Masses 1, 4 and 5 with charges 3, 3 and 1 in a 3D trap, at coupling 0.2

In the 3D continuum (ħ = 1), with no exchange symmetry imposed,
H = p₁²/2 + p₂²/8 + p₃²/10 + 3r₁²/2 + 3r₂²/2 + r₃²/2 + 1.8/r₁₂ + 0.6/r₁₃ + 0.6/r₂₃.
Bound the lowest energy E.

Final and intermediate bounds are rounded outwards (lower ones down, upper ones up), with their coefficients rounded in the safe direction. Gaps come from the printed bounds.

1. No repulsion. Dropping the positive repulsion leaves independent oscillators, so E ≥ (3/2)(√3 + √3/2 + √5/5) ≥ 4.567.

2. Tangents. By convexity in r², g/r ≥ 3g/(2d) − gr²/(2d³):
d = 1.4: 1.8/r₁₂ ≥ 1.9285 − 0.656r₁₂²/2
d = 1.5: 0.6/r₁₃ ≥ 0.6 − 0.178r₁₃²/2
d = 1.3: 0.6/r₂₃ ≥ 0.6923 − 0.274r₂₃²/2
The potential is then at least 3.2208 + Σ Kᵢⱼrᵢ·rⱼ/2, with K = [2.166, 0.656, 0.178; 0.656, 2.07, 0.274; 0.178, 0.274, 0.548].

3. A sum of squares. For symmetric B and the mass matrix M, Σ ‖(∇ⱼ + (Br)ⱼ)ψ‖²/(2mⱼ) ≥ 0 says that the kinetic energy plus r·BM⁻¹Br/2 is at least (3/2)Σ Bᵢᵢ/mᵢ. B = [1.46, 0.3, 0.09; 0.3, 2.8, 0.24; 0.09, 0.24, 1.61] leaves
K − BM⁻¹B = [0.01028, 0.00368, −0.00038; 0.00368, 0.00848, 0.00172; −0.00038, 0.00172, 0.00708],
which is diagonally dominant, hence nonnegative. Dropping it, E ≥ 3.2208 + (3/2)(1.46 + 2.8/4 + 1.61/5) ≥ 6.943.

4. A Gaussian trial state. In exp(−r·Cr/20), ⟨pᵢ²⟩ = 0.15Cᵢᵢ, and each Cartesian component has the covariance 5C⁻¹. A component of rᵢⱼ has the variance σ² = 5(C⁻¹ᵢᵢ + C⁻¹ⱼⱼ − 2C⁻¹ᵢⱼ), and ⟨1/rᵢⱼ⟩ = √(2/π)/σ. Take C = [14, 4, 1; 4, 26, 3; 1, 3, 14], whose leading minors are 14, 348, 4744, with C⁻¹ = [355, −53, −14; −53, 195, −38; −14, −38, 348]/4744.
Kinetic energy: 0.075(14 + 26/4 + 14/5) = 1.7475
Trap: (15/2)(3·355 + 3·195 + 348)/4744 ≤ 3.1588
Repulsion: √(1897.6/π)·(1.8/√656 + 0.6/√731 + 0.6/√619) ≤ 2.8654
So E ≤ 1.7475 + 3.1588 + 2.8654 ≤ 7.772.

Result: 6.943 ≤ E ≤ 7.772. The gap is 25.9% of the trial energy's rise above step 1, 3.205.

Second case. With no exchange symmetry imposed,
H = p₁²/2 + p₂²/8 + p₃²/10 + 3r₁²/2 + 3r₂²/2 + r₃²/2 + 4.5/r₁₂ + 1.5/r₁₃ + 1.5/r₂₃.

1. No repulsion. As in the last case.

2. Tangents. By convexity in r², g/r ≥ 3g/(2d) − gr²/(2d³):
d = 1.6: 4.5/r₁₂ ≥ 4.2187 − 1.099r₁₂²/2
d = 1.7: 1.5/r₁₃ ≥ 1.3235 − 0.306r₁₃²/2
d = 1.6: 1.5/r₂₃ ≥ 1.4062 − 0.367r₂₃²/2
The potential is then at least 6.9484 + Σ Kᵢⱼrᵢ·rⱼ/2, with K = [1.595, 1.099, 0.306; 1.099, 1.534, 0.367; 0.306, 0.367, 0.327].

3. A sum of squares. B = [1.21, 0.62, 0.18; 0.62, 2.1, 0.34; 0.18, 0.34, 1.12] leaves
K − BM⁻¹B = [0.02832, 0.01106, −0.00482; 0.01106, 0.02398, 0.00074; −0.00482, 0.00074, 0.01482],
which is diagonally dominant, hence nonnegative. Dropping it, E ≥ 6.9484 + (3/2)(1.21 + 2.1/4 + 1.12/5) ≥ 9.886.

4. A Gaussian trial state. Take C = [12, 6, 2; 6, 21, 4; 2, 4, 10], whose leading minors are 12, 216, 1980, with C⁻¹ = [194, −52, −18; −52, 116, −36; −18, −36, 216]/1980.
Kinetic energy: 0.075(12 + 21/4 + 10/5) ≤ 1.4438
Trap: (15/2)(3·194 + 3·116 + 216)/1980 ≤ 4.3410
Repulsion: √(792/π)·(4.5/√414 + 1.5/√446 + 1.5/√404) ≤ 5.8243
So E ≤ 1.4438 + 4.3410 + 5.8243 ≤ 11.610.

Result: 9.886 ≤ E ≤ 11.610. The gap is 24.5% of the trial energy's rise above step 1, 7.043.

Third case. With no exchange symmetry imposed,
H = p₁²/2 + p₂²/8 + p₃²/10 + 3r₁²/2 + 3r₂²/2 + r₃²/2 + 9/r₁₂ + 3/r₁₃ + 3/r₂₃.

1. No repulsion. Dropping the positive repulsion leaves independent oscillators, so E ≥ (3/2)(√3 + √3/2 + √5/5) ≥ 4.56.

2. Tangents. By convexity in r², g/r ≥ 3g/(2d) − gr²/(2d³):
d = 2: 9/r₁₂ ≥ 6.75 − 1.125r₁₂²/2
d = 2: 3/r₁₃ ≥ 2.25 − 0.375r₁₃²/2
d = 2: 3/r₂₃ ≥ 2.25 − 0.375r₂₃²/2
The potential is then at least 11.25 + Σ Kᵢⱼrᵢ·rⱼ/2, with K = [1.5, 1.125, 0.375; 1.125, 1.5, 0.375; 0.375, 0.375, 0.25].

3. A sum of squares. B = [1.17, 0.66, 0.24; 0.66, 2.04, 0.31; 0.24, 0.31, 0.91] leaves
K − BM⁻¹B = [0.01068, 0.00132, −0.00063; 0.00132, 0.00478, 0.00208; −0.00063, 0.00208, 0.002755],
which is diagonally dominant, hence nonnegative. Dropping it, E ≥ 11.25 + (3/2)(1.17 + 2.04/4 + 0.91/5) ≥ 14.04.

4. A Gaussian trial state. Take C = [11, 8, 2; 8, 18, 4; 2, 4, 7], whose leading minors are 11, 134, 818, with C⁻¹ = [110, −48, −4; −48, 73, −28; −4, −28, 134]/818.
Kinetic energy: 0.075(11 + 18/4 + 7/5) ≤ 1.268
Trap: (15/2)(3·110 + 3·73 + 134)/818 ≤ 6.263
Repulsion: √(327.2/π)·(9/√279 + 3/√252 + 3/√263) ≤ 9.316
So E ≤ 1.268 + 6.263 + 9.316 ≤ 16.85.

Result: 14.04 ≤ E ≤ 16.85. The gap is 22.9% of the trial energy's rise above step 1, 12.29.